Can He₂H⁴⁺ as a bent triatomic hold together at any size?

Nuclei 1–3, of charges 2, 2, 1, are fixed in the xy plane with R₁₂ = a, R₂₃ = a and an angle of 90° at 2, which the x axis bisects. An electron in ℝ³, at distances r₁, r₂, r₃ from them, has H = −½Δ − 2/r₁ − 2/r₂ − 1/r₃ in atomic units. Does its ground energy E(a), plus the nuclear repulsion, ever fall below He⁺'s −2? If the charges are multiplied by t, below which t* does some size fall under the scaled atom's −2t²?

Bounds are rounded outwards (lower ones down, upper ones up), with coefficients of −1/a² rounded up and sizes after "up to" rounded down. The gap comes from the printed bounds.

The point group is Cs, and no two sites are equivalent. The repulsion is u/a with u = 6/1 + 2/1.41, which with exact distances is between 7.41 and 7.42. So He₂H⁴⁺ can be bound only where B = a(−2 − E) exceeds u.

Large a. For any vector field F, ‖∇ψ + Fψ‖² ≥ 0 shows that E is above the least value of W = potential + ½div F − ½F². Take F radial, of size Z(1 − r²/(0.5a)²), within 0.5a of each nucleus Z, and zero elsewhere. There the other charges Z′, at distances xa, attract by at most Φ/a + Gr/a², with Φ = Σ Z′/x and G = Σ Z′/(x(x − 0.5)). So W ≥ −Z²/2 − Φ/a − Gr/a² + (Z²r²/2 − 2Zr)/(0.5a)². Minimizing over r leaves −Z²/2 − Φ/a − (2 + 0.25G/Z)²/(0.5a²). Outside, W is harmonic, and it jumps up on leaving a sphere, so it is no lower. With exact distances and Φ and G rounded up, E is above the least of these:
site 1: Φ = 2/1 + 1/1.41 ≈ 2.71 and G = 2/(1×0.5) + 1/(1.41×0.914) ≈ 4.78, giving −2 − 2.71/a − 13.5/a²;
site 2: Φ = 3/1 ≈ 3 and G = 3/(1×0.5) ≈ 6, giving −2 − 3/a − 15.2/a²;
site 3: Φ = 2/1 + 2/1.41 ≈ 3.42 and G = 2/(1×0.5) + 2/(1.41×0.914) ≈ 5.55, giving −0.5 − 3.42/a − 23/a².

Small a. E rises with a (Lieb–Simon) from the united atom's −12.5, so B ≤ u up to a = 7.41/10.5 ≥ 0.7. Birman–Schwinger floors carry that on. They keep 3 shells of Sturmians a site, and overstate the attraction by giving all later shells the next one's strength, 1/4:
E(0.7) ≥ −6.49 covers a ≤ 7.41/4.49, so up to 1.6.
E(1.6) ≥ −4.33 covers a ≤ 7.41/2.33, so up to 3.1.
E(3.1) ≥ −3.8 covers a ≤ 7.41/1.8, so up to 4.1.
From 4.1 on, the large-a formula gives B ≤ 6.8 ≤ 7.41. So no size of this He₂H⁴⁺ is bound. With 1 and 2 shells the steps only get to 1.7 and 2.9. It takes 3 steps with 3 shells (40 ms) and 3 steps with 4 shells (50 ms).

Charges times t, at size a/t, have t² times the energy and t³ times the repulsion, so t* = sup B/u. (Below it the cluster beats one atom and bare nuclei, though it may still break up in other ways.) The floors below use 12 shells, or where starred Neumann bracketing with a sphere around each nucleus. Between rows E rises, and a²E lies above its chord, being a minimum of functions linear in a. That gives a ceiling on B throughout the stretch from the row before. The last column, from Gaussians, is uncertified.
a | E ≥ | B ≤ | B ≤, throughout | B ≈
0.25 | −9.692 | 1.93 | 2.43 | 1.92
0.5 | −7.526 | 2.77 | 2.77 | 2.76
0.75 | −6.204 | 3.16 | 3.16 | 3.15
1 | −5.328 | 3.33 | 3.33 | 3.32
1.25 | −4.711 | 3.39 | 3.40 | 3.38
1.5 | −4.256 | 3.39 | 3.41 | 3.37
2 | −3.648 | 3.30 | 3.42 | 3.27
2.5 | −3.279 | 3.20 | 3.32 | 3.15
3 | −3.049 | 3.15 | 3.23 | 3.07
4 | −2.798 | 3.20 | 3.32 | 3.01
5 | −2.667 | 3.34 | 3.39 | 3.01
6 | −2.590 | 3.54 | 3.57 | 3.00
7.5 | −2.527 | 3.96 | 3.99 | 3.00
10 | −2.429* | 4.29 | 4.52 | 3.00
Beyond 10, the large-a formula gives B ≤ 4.52. At a = 1.25 a Sturmian trial function has E ≤ −4.698, so B reaches 3.37. The ceiling 4.52 comes from 7.5 ≤ a ≤ 10, where B is really about 3.00, so most of the slack there is in the floors. So 3.37/7.42 ≤ t* ≤ 4.52/7.41, or t* is in [0.454, 0.610], a gap of 34% of the lower end.